Lehmann's bounds on three ¹Σ⁺ levels of BeLiHe⁷⁺ (line, R = 0.8 bohr)

Two electrons move in the continuum around fixed nuclei: Li, Be and He lie on a line in that order, with spacing R, where R = 0.8. In atomic units Ĥ = h₁ + h₂ + 1/r₁₂, with h = −∇²/2 − 3/r_Li − 4/r_Be − 2/r_He. Energies omit the nuclear repulsion, 8/0.8 + 12/0.8 + 6/1.6 = 28.75. The point group is C∞v, of whose rotations about the z axis only multiples of 45° are used to sort the states. In the sector ¹Σ⁺ (totally symmetric), the levels are E₀ ≤ E₁ ≤ …, with each multiplet counted once. Enclose the lowest few together.

Energy bounds are rounded outwards (lower ones and ρ down, upper ones up), and certified gaps are rounded up. Heights above E₀ and their percentages come from the printed bounds.

The states of h below −1.96 are counted by the eigenvalues above 1 of its Birman–Schwinger kernel. Expanding that in 1950 Sturmians, with a bound on the rest, shows that eigenvalue number 31 is at most 0.977, so there are only 30: 10×σ + 6×π + 3×δ + φ. Gaussian orbitals |i⟩ approximate those, and 5×σ + 3×π + δ more allow for correlation. Bounds on their residuals prove h ≥ Σ eᵢ|i⟩⟨i| − 1.96(1 − P), where P projects on all 43. These are the main ones used below, with their radius about the centre of charge, their mean inverse distance from each kind of centre (which shows where they sit) and their e:

orbital | √⟨r²⟩ | ⟨1/r_Li⟩ | ⟨1/r_Be⟩ | ⟨1/r_He⟩ | e
1σ | 0.447 | 1.44 | 3.88 | 1.21 | −14.386
2σ | 0.813 | 2.91 | 1.56 | 0.96 | −9.931
3σ | 1.03 | 0.96 | 1.57 | 2.26 | −7.334
4σ | 1.3 | 1.01 | 1.03 | 0.87 | −4.996
5σ | 1.7 | 1.02 | 0.85 | 0.62 | −4.169
6σ | 2.1 | 0.54 | 0.78 | 0.81 | −3.410

Without repulsion a configuration has its bare energy, the sum of its e. A state with an electron outside P is only known to lie above −14.386 − 1.96 = −16.346, a ceiling on every bound from these orbitals. Bazley's projection restores part of the repulsion: by Cauchy–Schwarz, 1/r₁₂ is at least the operator that is (Q r₁₂ Q)⁻¹ on a set Q of configurations and 0 elsewhere, so that replacement lowers every level.

Alone in Q, a configuration is lifted by 1/⟨r₁₂⟩, which is less than its true ⟨1/r₁₂⟩, while the others stay at their bare energies. The lowest few are:

sector | configuration | bare | ⟨r₁₂⟩ | bare + 1/⟨r₁₂⟩ | ⟨1/r₁₂⟩
¹Σ⁺ | (1σ)² | −14.386 − 14.386 = −28.772 | 0.5647 | −27.00 | 2.42
¹Σ⁺ | 1σ 2σ | −14.386 − 9.931 = −24.317 | 0.7812 | −23.04 | 1.70
¹Σ⁺ | 1σ 3σ | −14.386 − 7.334 = −21.720 | 0.9988 | −20.72 | 1.44
¹Σ⁺ | (2σ)² | −9.931 − 9.931 = −19.862 | 0.8451 | −18.68 | 1.76
¹Σ⁺ | 1σ 4σ | −14.386 − 4.996 = −19.382 | 1.256 | −18.59 | 1.00
¹Σ⁺ | 1σ 5σ | −14.386 − 4.169 = −18.555 | 1.620 | −17.94 | 0.859
¹Σ⁺ | 1σ 6σ | −14.386 − 3.410 = −17.796 | 1.968 | −17.29 | 0.717

That projection supplies a ρ ≤ Eₙ. Take the lowest n Ritz functions ψ of K correlated Gaussians, with upper bounds λ and residuals r = (Ĥ − λ)ψ. If their matrix of (Ĥ − x)(Ĥ − ρ) has k negative eigenvalues, then at least k levels lie between x and ρ, so Eₙ₋ₖ > x. That is Lehmann's bound. Even with half its kinetic energy, h is certified to stay above −24. So with T the electrons' kinetic energy and any s > 0, Ĥ + c ≥ (T + s)/2 for c = 48 + s/2. Dividing the product by Ĥ + c gives a weighted bound, in which (ρ + c)μ takes the place of ‖r‖² when x is near λ, for a certified μ ≥ 2⟨r|(T + s)⁻¹|r⟩. For comparison, "one by one" estimates the gap from applying that to single functions from the top down, each taking as its ρ the better of the result for the level above and Bazley's bound on it.

¹Σ⁺ has 15·16/2 (σ⊗σ) + 9·10/2 (π⊗π) + 4·5/2 (δ⊗δ) + 1·2/2 (φ⊗φ) = 176 configurations. With Q made from the lowest orbitals:

orbitals | size of Q | E₀ ≥ | E₁ ≥ | E₂ ≥ | E₃ ≥
1 | 1 | −27.002 | −24.317 | −21.720 | −19.862
2 | 3 | −26.955 | −22.982 | −21.720 | −19.382
3 | 6 | −26.884 | −22.976 | −20.622 | −19.382
5 | 7 | −26.872 | −22.976 | −20.621 | −19.382
8 | 13 | −26.859 | −22.960 | −20.616 | −18.600
13 | 22 | −26.847 | −22.917 | −20.614 | −18.599
18 | 47 | −26.829 | −22.909 | −20.572 | −18.575
30 | 83 | −26.818 | −22.895 | −20.558 | −18.572
36 | 121 | −26.800 | −22.858 | −20.542 | −18.541
43 | 176 | −26.665 | −22.771 | −20.430 | −18.523

Take n = 3, ρ = −18.523, s = 10 and c = 53. In brackets is each Ritz value's gap to its weighted lower bound, with both rounded outwards:

K | λ₀ | λ₁ | λ₂ | seconds
12 | −26.356 (1.614) | −22.400 (5.193) | −20.030 (5.829) | 0.7
24 | −26.470 (0.365) | −22.597 (1.365) | −20.250 (3.059) | 1.4
48 | −26.498 (0.079) | −22.663 (0.280) | −20.324 (0.791) | 3.3
96 | −26.504 (0.012) | −22.675 (0.037) | −20.341 (0.111) | 9.2
192 | −26.5055 (0.0017) | −22.6772 (0.0043) | −20.344 (0.013) | 29
384 | −26.50570 (0.00015) | −22.67743 (0.00040) | −20.3444 (0.0015) | 120

At K = 384, the certified gaps compare with the estimates from the matrix's diagonal alone:

level | ‖r‖²/(ρ − λ) | unweighted gap | μ(ρ + c)/(ρ − λ) | weighted gap | one by one
E₀ | 2.15/7.98270 ≈ 0.27 | 0.28 | 3.20×10⁻⁵·34.477/7.98270 ≈ 0.00014 | 0.00015 | 0.00025
E₁ | 2.11/4.15443 ≈ 0.51 | 0.51 | 4.78×10⁻⁵·34.477/4.15443 ≈ 0.00040 | 0.00040 | 0.00067
E₂ | 2.60/1.8214 ≈ 1.4 | 1.5 | 7.15×10⁻⁵·34.477/1.8214 ≈ 0.0014 | 0.0015 | 0.0014

level | leading configurations (uncertified) | best enclosure | height above E₀
E₀ | (1σ)² 98% | [−26.50585, −26.50570] | —
E₁ | 1σ 2σ 97% | [−22.67783, −22.67743] | [3.82787, 3.82842] (±0.0072%)
E₂ | 1σ 3σ 96% | [−20.3459, −20.3444] | [6.15980, 6.16145] (±0.013%)